Bounds on the magnetization curve of the spin-1/2 Heisenberg antiferromagnet on a six-coordinated trigonal net, J = (1/4, 2/3, 1)

Spins 1/2 sit on an infinite six-coordinated trigonal net. Its 3D cell has six sites (A1 to A6), and A3(0,0,1) is A3 shifted by (0,0,1) cells. Each cell's 18 bonds form three symmetry classes:
class 1, J₁ = 1/4: A1–A3, A1–A3(0,0,1), A2–A6, A2–A6(0,−1,0), A4–A5, A4–A5(−1,0,0) (making chains)
class 2, J₂ = 2/3: A1–A2, A1–A2(−1,0,0), A3–A4, A3–A4(0,−1,0), A5–A6, A5–A6(0,0,−1) (making chains)
class 3, J₃ = 1: A1–A2(0,0,−1), A1–A2(−1,−1,0), A3–A4(0,0,−1), A3–A4(−1,−1,0), A5–A6(0,−1,0), A5–A6(1,0,−1) (making chains)
H = Σ J Sᵢ·Sⱼ − h Σ Sᶻᵢ counts each bond once, with ħ = 1. Bound the ground-state energy per site e at every h ≥ 0, and the field h* at which all spins become polarized.

Decimal bounds and ranges are rounded outwards (lower ends down, upper ends up). Gaps and the trial energy's size come from the rounded bounds.

Let c₁, c₂, c₃ be the mean of ⟨S·S⟩ over each class, and m that of ⟨Sᶻ⟩. Then e = (1/4)c₁ + (2/3)c₂ + c₃ − hm. A piece with total spin T has Tᶻ ≤ T, so any rising line under its levels, plotted against T, is an operator inequality in Tᶻ. Averaged over the piece's symmetry copies, it holds for these means in any state. S₁, S₂, … are a piece's spins as listed, and a sum of spins shares its letter with its quantum number.

The bond A1–A3 has levels −3/4, 1/4 at T = 0, 1, so c₁ ≥ max[−3/4, 2m − 3/4].
The bond A1–A2 likewise gives c₂ ≥ max[−3/4, 2m − 3/4].
The bond A1–A2(0,0,−1) likewise gives c₃ ≥ max[−3/4, 2m − 3/4].
(a) On the four-arm star {A1, A2, A2(−1,0,0), A2(0,0,−1), A2(−1,−1,0)}, K = S₂+S₃+S₄+S₅ and T = S₁+K give S₁·K = (1/2)T(T+1) − (1/2)K(K+1) − 3/8. Its lowest level for each T is −1, −3/2, 1 at T = 1/2, 3/2, 5/2, and Tᶻ averages to 5m. So
  2c₂ + 2c₃ ≥ max[−3/2, (25/2)m − 21/4].
(b) On the six-arm star {A1, A2, A3, A2(−1,0,0), A2(0,0,−1), A3(0,0,1), A2(−1,−1,0)}, K = S₂+…+S₇ and T = S₁+K give S₁·K = (1/2)T(T+1) − (1/2)K(K+1) − 3/8. Its lowest level for each T is −1, −3/2, −2, 3/2 at T = 1/2, 3/2, 5/2, 7/2, and Tᶻ averages to 7m. So
  2c₁ + 2c₂ + 2c₃ ≥ max[−2, (49/2)m − 43/4].

Minimizing e under these, with c₁ ≤ 1/4, c₂ ≤ 1/4, c₃ ≤ 1/4 and |m| ≤ 1/2, gives a broken line:
h | optimal c₁, c₂, c₃ | optimal m | e ≥
0 to 2/3 | −1/4, 0, −3/4 | 0 | −13/16
2/3 to 7/3 | −1/4, −3/8, −3/8 | 3/16 | −11/16 − (3/16)h
7/3 to 23/6 | −1/3, −1/3, −1/3 | 5/24 | −23/36 − (5/24)h
above 23/6 | 1/4, 1/4, 1/4 | 1/2 | 23/48 − (1/2)h
As e is concave in h, and its slope is at least −1/2, only the corners need proof, each by a positive combination of the inequalities:
  h = 0: e = (1/3)c₃ + (5/12)(c₂ + c₃) + (1/4)(c₁ + c₂ + c₃) ≥ −1/4 − 5/16 − 1/4 = −13/16
  h = 2/3: e = (1/3)(c₃ − 2m) + (5/12)(c₂ + c₃) + (1/4)(c₁ + c₂ + c₃) ≥ −1/4 − 5/16 − 1/4 = −13/16
  h = 7/3: e = (5/12)(c₂ − 2m) + (3/4)(c₃ − 2m) + (1/4)(c₁ + c₂ + c₃) ≥ −5/16 − 9/16 − 1/4 = −9/8
  h = 23/6: e = (1/4)(c₁ − 2m) + (2/3)(c₂ − 2m) + (c₃ − 2m) ≥ −3/16 − 1/2 − 3/4 = −23/16

Trial states give upper bounds. In the cone state the spins have azimuth 0° at A1, 180° at A2, 180° at A3, 0° at A4, 180° at A5, 0° at A6 in every cell, and one polar angle θ. So e ≤ −(23/48) sin²θ + (23/48) cos²θ − (1/2)h cos θ, which is least at cos θ = (6/23)h, up to 1.
State 1 has A1, A4 and A6 down and the rest up: c₁ = −1/4, c₂ = −1/4, c₃ = −1/4 and m = 0, so e ≤ −23/48.
State 2 has all spins up: c₁ = 1/4, c₂ = 1/4, c₃ = 1/4 and m = 1/2, so e ≤ 23/48 − (1/2)h.

The pieces are added one at a time below. Gaps are relative to 0.479, the size of the trial energy at h = 0. The last column is what the inequalities allow once e is at most the trial energy, before that is rounded.
h | e ≥ from bonds | with (a) | with (b) | e ≤ | gap | m over its saturated value
0 | −1.438 | −0.938 | −0.813 | −0.479 (state 1) | 70% | ≤ 0.50
1 | −1.438 | −0.938 | −0.875 | −0.544 (cone) | 69% | ≤ 0.64
2 | −1.438 | −1.094 | −1.063 | −0.740 (cone) | 67% | ≤ 0.77
3 | −1.438 | −1.282 | −1.264 | −1.066 (cone) | 41% | 0.21 to 0.90

Above h = 23/6 the lower bound equals the polarized state's energy, so h* ≤ 23/6 < 3.834. The cone is lower than that state up to h = 23/6. So h* = 23/6 exactly.